Intermediate Hamiltonians for the Deutsch potential

In the continuum in three dimensions, H = −½∇² + V(r) in atomic units, with V(r) = −(1 − e^(−0.25r))/r. Bound the lowest level E with ℓ = 2 and with ℓ = 3, by splitting off a solvable Coulomb Hamiltonian H₀ and projecting the rest on N functions. Errors, in brackets, are relative to the binding energy.

Bounds are rounded outwards (lower ones down, upper ones up), and the Sturmians' κ and Z in the safe direction. Errors come from the printed numbers.

Write H = H₀ + W with W > 0. By Cauchy–Schwarz, W ≥ Σ|i⟩(B⁻¹)ᵢⱼ⟨j| for any N functions, where Bᵢⱼ = ⟨i|1/W|j⟩. Bazley takes H₀'s lowest eigenstates, so the levels are bounded below by those of an N×N matrix, but capped at the first level of H₀ that is left out. Ritz's upper bound uses ⟨i|W|j⟩ in place of B⁻¹. Integrals and eigenvalues are enclosed in interval arithmetic, and errors are measured from the middle of a validated node count's interval. The tables give that matrix's lowest eigenvalue, the cap, and the resulting bounds.

For ℓ = 2, −0.045109412 < E < −0.045109411, and the next level is between −0.02693 and −0.02692. The base potential −1.05/r leaves W = 0.05/r + e^(−0.25r)/r. H₀'s levels begin −49/800, −441/12800 and −0.02205, and its first two reduced radial functions are r³e^(−7r/20) and (1 − 7r/80)r³e^(−21r/80). In the first, ⟨1/W⟩ ≈ 92.8210, whose inverse 0.0107734 replaces ⟨W⟩ ≈ 0.0245054. For N = 2, with normalized functions, B ≈ [[92.8210, −74.6190], [−74.6190, 350.466]] and B⁻¹ ≈ [[0.0129982, 0.00276750], [0.00276750, 0.00344258]].
N | matrix's lowest | cap | lower | Ritz | lower, next level
1 | −0.05048 | −441/12800 | −0.0505 (12%) | −0.0367 (19%) | −0.0345 (28%)
2 | −0.04869 | −0.02205 | −0.0487 (8.0%) | −0.0436 (3.3%) | −0.0306 (14%)
3 | −0.04803 | −49/3200 | −0.0481 (6.6%) | −0.04414 (2.1%) | −0.0300 (11%)
4 | −0.04772 | −9/800 | −0.0478 (6.0%) | −0.04432 (1.7%) | −0.0296 (9.9%)
6 | −0.04743 | −49/7200 | −0.0475 (5.3%) | −0.04446 (1.4%) | −0.0293 (8.8%)

The deeper base −2.7/r, tuned for N = 6, has the levels −0.405, −729/3200 and −0.1458. In its lowest state, ⟨1/W⟩ ≈ 1.90103, whose inverse 0.526031 replaces ⟨W⟩ ≈ 0.647478. For N = 2, with normalized functions, B ≈ [[1.901028, −0.7316310], [−0.7316310, 4.252888]] and B⁻¹ ≈ [[0.563328, 0.0969102], [0.0969102, 0.251806]].
N | matrix's lowest | cap | lower | Ritz | lower, next level
1 | 0.1210 | −729/3200 | −0.228 (405%) | 0.243 (639%) | −0.228 (747%)
2 | −0.02675 | −0.1458 | −0.146 (224%) | −0.0161 (64%) | −0.146 (442%)
3 | −0.04397 | −81/800 | −0.1013 (125%) | −0.0431 (4.5%) | −0.1013 (276%)
4 | −0.04510023 | −729/9800 | −0.0744 (65%) | −0.045086 (0.052%) | −0.0744 (176%)
6 | −0.045109659 | −0.045 | −0.04510966 (0.00055%) | −0.04510911 (0.00067%) | −0.0450 (67%)
The cap sets the lower bound on E at N = 1, 2, 3 and 4.

Bound Coulomb states are not complete, but the Sturmians Sₙ, which are r³ e^(−κr) times Laguerre polynomials orthonormal in the weight 1/r, are. With a base −Z/r, they make H₀ + ½κ² diagonal, with entries κ(n + 3) − Z for n = 0, 1, …. Projecting W on Sₙ/r then proves E ≥ −½κ² if that diagonal plus B⁻¹ is positive, and no omitted entry is negative. Any Z ≥ 1 keeps W positive, and Z is taken about as large as the omitted entries allow. The Ritz column uses its own κ, at which −½κ² is its result. For N = 1, κ = 0.30062 and Z = 1.2 give the entries −0.29814 and 0.00248, and B⁻¹ ≈ 0.298151 lifts the first to 0.000011. For N = 2, κ = 0.3003684 and Z = 1.5 give the entries −0.5988948, −0.2985264 and 0.001842. Then B ≈ [[1.6415475, −0.21681799], [−0.21681799, 1.6823994]], and the sum [[0.020835, 0.079867], [0.079867, 0.30616]] has determinant 1.1×10⁻⁷.
N | κ | Z | lower | Sturmian Ritz | time
1 | 0.30062 | 1.2 | −0.045187 (0.17%) | −0.0431 (4.5%) | 70 ms
2 | 0.3003684 | 1.5 | −0.0451106 (0.0026%) | −0.045051 (0.13%) | 0.2 s
3 | 0.30036535 | 1.8 | −0.04510968 (0.00060%) | −0.0451082 (0.0027%) | 0.2 s
From below, these Sturmians don't beat the best result with six bound states.

For ℓ = 3, −0.0293729808 < E < −0.0293729807, and the next level is between −0.018984 and −0.018983. With the base −1.05/r, H₀'s levels begin −441/12800, −0.02205 and −49/3200, and its first two reduced radial functions are r⁴e^(−21r/80) and (1 − 21r/400)r⁴e^(−21r/100). In the first, ⟨1/W⟩ ≈ 267.3853, whose inverse 0.00373992 replaces ⟨W⟩ ≈ 0.00619150. For N = 2, with normalized functions, B ≈ [[267.3853, −130.8146], [−130.8146, 574.3535]] and B⁻¹ ≈ [[0.00420891, 0.000958621], [0.000958621, 0.00195942]].
N | matrix's lowest | cap | lower | Ritz | lower, next level
1 | −0.03071 | −0.02205 | −0.0308 (4.9%) | −0.0282 (4.0%) | −0.0221 (16%)
2 | −0.030334 | −49/3200 | −0.03034 (3.3%) | −0.02898 (1.3%) | −0.0201 (5.9%)
3 | −0.030186 | −9/800 | −0.03019 (2.8%) | −0.02910 (0.93%) | −0.01980 (4.3%)
4 | −0.030109 | −441/51200 | −0.03011 (2.5%) | −0.02915 (0.76%) | −0.01971 (3.8%)
6 | −0.030033 | −0.0055125 | −0.03004 (2.3%) | −0.02919 (0.62%) | −0.01963 (3.4%)

The deeper base −2.4/r, tuned for N = 6, has the levels −0.18, −0.1152 and −0.08. In its lowest state, ⟨1/W⟩ ≈ 4.85182, whose inverse 0.206108 replaces ⟨W⟩ ≈ 0.243006. For N = 2, with normalized functions, B ≈ [[4.85182, −1.67460], [−1.67460, 9.10464]] and B⁻¹ ≈ [[0.220079, 0.0404788], [0.0404788, 0.117279]].
N | matrix's lowest | cap | lower | Ritz | lower, next level
1 | 0.02611 | −0.1152 | −0.1152 (292%) | 0.0631 (315%) | −0.1152 (507%)
2 | −0.02364 | −0.08 | −0.0800 (172%) | −0.0203 (31%) | −0.0800 (321%)
3 | −0.029094 | −72/1225 | −0.0588 (100%) | −0.02888 (1.7%) | −0.0588 (210%)
4 | −0.02937135 | −0.045 | −0.0450 (53%) | −0.0293677 (0.018%) | −0.0450 (137%)
6 | −0.0293730615 | −0.0288 | −0.029373062 (0.00028%) | −0.02937275 (0.00079%) | −0.0288 (52%)
The cap sets the lower bound on E at N = 1, 2, 3 and 4.

With Sturmians, the entries are κ(n + 4) − Z. For N = 1, κ = 0.24256 and Z = 1.21 give the entries −0.23976 and 0.0028, and B⁻¹ ≈ 0.2397663 lifts the first to 6.3×10⁻⁶. For N = 2, κ = 0.242391 and Z = 1.45 give the entries −0.480436, −0.238045 and 0.004346. Then B ≈ [[2.0733986, −0.13179058], [−0.13179058, 2.0408702]], and the sum [[0.00385174, 0.0312732], [0.0312732, 0.253962]] has determinant 1.8×10⁻⁷.
N | κ | Z | lower | Sturmian Ritz | time
1 | 0.24256 | 1.21 | −0.029418 (0.15%) | −0.02906 (1.1%) | 30 ms
2 | 0.242391 | 1.45 | −0.0293767 (0.013%) | −0.029325 (0.16%) | 90 ms
3 | 0.242377 | 1.69 | −0.02937331 (0.0011%) | −0.0293662 (0.023%) | 0.1 s
4 | 0.242375755 | 1.93 | −0.029373004 (0.000079%) | −0.02937226 (0.0025%) | 0.2 s
From below, four Sturmians beat the best result with six bound states.